Slowest relaxation of a stirred mixture of 4 species

N particles react by
2A ⇌ A + B, k = 6 forward, 4 back
2A ⇌ 2B, k = 18 forward, 8 back
A + B ⇌ 2B, k = 9 forward, 6 back
A + C ⇌ B + C, k = 9 forward, 6 back
A + D ⇌ B + D, k = 6 forward, 4 back
B + D ⇌ 2C, k = 6 forward, 9 back
at rates k·nn′/N, or k·n(n − 1)/N for like reactants. Bound the master equation's least nonzero decay rate Δ, over all compositions, as N → ∞.

All bounds are rounded outwards (lower ones down, upper ones up). The percentage width comes from the printed bounds.

Write dp/dt = −Hp/N. Detailed balance holds at A:B:C:D = 2:3:2:2, so H is similar to a sum of positive terms hᵢⱼ, one for each pair of particles. It conserves n(C) + 2n(D). Two particles: H = [[48,−4,−16], [−12,13,−12], [−36,−9,28]] on AA,AB,BB; H = [[9,−6], [−9,6]] on AC,BC; H = [[6,−4,0], [−6,10,−18], [0,−6,18]] on AD,BD,CC; and H = 0 on any other pair. So a pair term has norm 64.

Upper bounds. The fractions obey a′ = −42a² − 5ab − 9ac − 6ad + 22b² + 6bc + 4bd, b′ = 42a² + 5ab + 9ac + 6ad − 22b² − 6bc − 10bd + 9c², c′ = 12bd − 18c², d′ = −6bd + 9c². Near an equilibrium, linear observables are eigenfunctions up to an error of order 1/√N, so each nonzero eigenvalue x of the linearized dynamics is at least Δ. Among the species present, its matrix is minus the Jacobian. For absent species it is instead minus the rate matrix of one such particle in that background, which counts as lost when a reaction leaves two of them. A search for equilibria with low x gave these examples. By composition A:B:C:D,
0:0:0:1 has [[6,−4,0,0], [−6,10,0,0], [0,0,0,0], [0,0,0,0]], x²(x² − 16x + 36) = 0, so Δ ≤ 8 − 2√7 ≤ 2.70850.
2:3:0:0 has [[183,−122,0,0], [−183,122,0,0], [0,0,0,0], [0,0,0,18]]/5, x²(5x − 18)(x − 61) = 0, so Δ ≤ 18/5.
36:54:6:1 has [[3354,−2236,0,0], [−3354,2242,−108,324], [0,−12,216,−648], [0,6,−108,324]]/97, x²(9409x² − 595192x + 3038724) = 0, so Δ ≤ 5.602.
2:3:2:2 has [[213,−142,0,0], [−213,154,−36,18], [0,−24,72,−36], [0,12,−36,18]]/9, x²(9x² − 457x + 3834) = 0, so Δ ≤ 10.61.
2:3:4:8 has [[267,−178,0,0], [−267,226,−72,18], [0,−96,144,−36], [0,48,−72,18]]/17, x²(17x − 178)(17x − 477) = 0, so Δ ≤ 178/17.

Lower bounds. H² sums products of pair terms that coincide (≥ 0), share one particle (T) or are disjoint (R ≥ 0). If T + tR ≥ κH for n particles and some fixed t, averaging over the n-subsets of N particles gives T + tR(n − 3)/(N − 3) ≥ κH(N − 2)/(n − 2). For large N the left side is at most H², so Δ ≥ κ/(n − 2). For n = 3, κ is the least generalized eigenvalue away from the zero mode. On the classes of connected states on which H acts:
AAA,AAB,ABB,BBB: H = [[144,−8,−16,0], [−36,74,−20,−48], [−108,−30,54,−36], [0,−36,−18,84]], T = [[13968,−1064,−1840,960], [−4788,4514,−620,−3360], [−12420,−930,3774,−2628], [3240,−2520,−1314,5028]], κ³ − 210κ² + 13865κ − 292992 = 0, κ = 49.36
AAC,ABC,BBC: H = [[66,−10,−16], [−30,28,−24], [−36,−18,40]], T = [[2034,−462,−288], [−1386,966,−672], [−648,−504,960]], 43κ² − 2583κ + 36792 = 0, κ = 23.22
AAD,ABD,ACC,BBD,BCC: H = [[60,−8,0,−16,0], [−24,29,−18,−20,0], [0,−6,36,0,−12], [−36,−15,0,48,−18], [0,0,−18,−12,30]], T = [[1320,−308,72,−400,288], [−924,824,−666,−728,504], [72,−222,918,264,−612], [−900,−546,594,1464,−900], [432,252,−918,−600,720]], 98κ⁴ − 8315κ³ + 216522κ² − 1519572κ − 5151960 = 0, κ = −2.451
ACD,BCD,CCC: H = [[15,−10,0], [−15,16,−54], [0,−6,54]], T = [[180,−156,324], [−234,408,−2268], [54,−252,1944]], 5κ² − 240κ + 2052 = 0, κ = (120 − 6√115)/5
ADD,BDD,CCD: H = [[12,−8,0], [−12,20,−18], [0,−12,18]], T = [[120,−128,72], [−192,248,−180], [72,−120,108]], κ² − 16κ + 36 = 0, κ = 8 − 2√7
That proves nothing.
For n = 4, t = 1, κ is the least generalized eigenvalue away from the zero mode. On the worst classes of connected states on which H acts:
AAAD,AABD,AACC,ABBD,ABCC,BBBD,BBCC: H = [[162,−12,0,−16,0,0,0], [−54,96,−18,−28,0,−48,0], [0,−6,102,0,−16,0,−16], [−108,−42,0,80,−18,−48,0], [0,0,−48,−12,61,0,−36], [0,−36,0,−24,0,114,−18], [0,0,−36,0,−27,−18,70]], T + R = [[19656,−2160,144,−2368,288,1344,0], [−9720,8946,−3060,−2284,720,−5232,1152], [216,−1020,7956,360,−1896,576,−1008], [−15984,−3426,1620,8030,−2034,−6204,1440], [1296,720,−5688,−1356,4470,1224,−3288], [4536,−3924,1296,−3102,918,11100,−2808], [0,864,−2268,720,−2466,−2808,4512]], κ = 3.483
AADD,ABDD,ACCD,BBDD,BCCD,CCCC: H = [[72,−12,0,−16,0,0], [−36,45,−18,−28,0,0], [0,−12,42,0,−16,0], [−36,−21,0,68,−18,0], [0,0,−24,−24,40,−108], [0,0,0,0,−6,108]], T + R = [[3024,−840,144,−736,288,0], [−2520,2352,−1062,−2032,720,0], [288,−708,1602,720,−1068,1296], [−1656,−1524,810,3824,−1440,1944], [864,720,−1602,−1920,2220,−12960], [0,0,108,144,−720,9720]], κ = 2.975
ACDD,BCDD,CCCD: H = [[21,−14,0], [−21,26,−54], [0,−12,54]], T + R = [[480,−440,540], [−660,1064,−2808], [180,−624,2268]], 7κ² − 454κ + 6120 = 0, κ = (227 − √8689)/7
ADDD,BDDD,CCDD: H = [[18,−12,0], [−18,30,−18], [0,−18,18]], T + R = [[360,−384,144], [−576,744,−360], [216,−360,216]], κ² − 32κ + 144 = 0, κ = 16 − 4√7
So Δ ≥ 1.48.

Lower bounds on Δ as n grows. Knabe's version uses only the n-particle gap ε and the pair term's norm, and the other columns are κ/(n − 2):
n | largest matrix | gap ε of H ≥ | Knabe (ε − 64)/(n − 2) | t = 0 | t = 1 | t = 100 | seconds
3 | 5 | 14 | none | fails (≈ −2.5) | fails (≈ −2.5) | fails (≈ −2.5) | 0.03
4 | 7 | 18 | none | 0.512 | 1.48 | 1.95 | 0.06
5 | 9 | 21.37 | none | 1.57 | 2.52 | 2.70849 | 0.06
7 | 15 | 27.45 | none | 2.40 | 2.70849 | 2.70849 | 0.1
10 | 26 | 36 | none | 2.70849 | 2.70849 | 2.70849 | 0.2
15 | 51 | 49.83 | none | 2.70849 | 2.70849 | 2.70849 | 0.4
25 | 126 | 77.12 | 0.570 | 2.70849 | 2.70849 | 2.70849 | 1

So 2.70849 ≤ Δ ≤ 2.70850, a width of under 0.001% of the upper bound. A worst state (uncertified) at n = 25, t = 100 has mean composition 3:1:1:95%, against 0:0:0:100% for the best equilibrium above.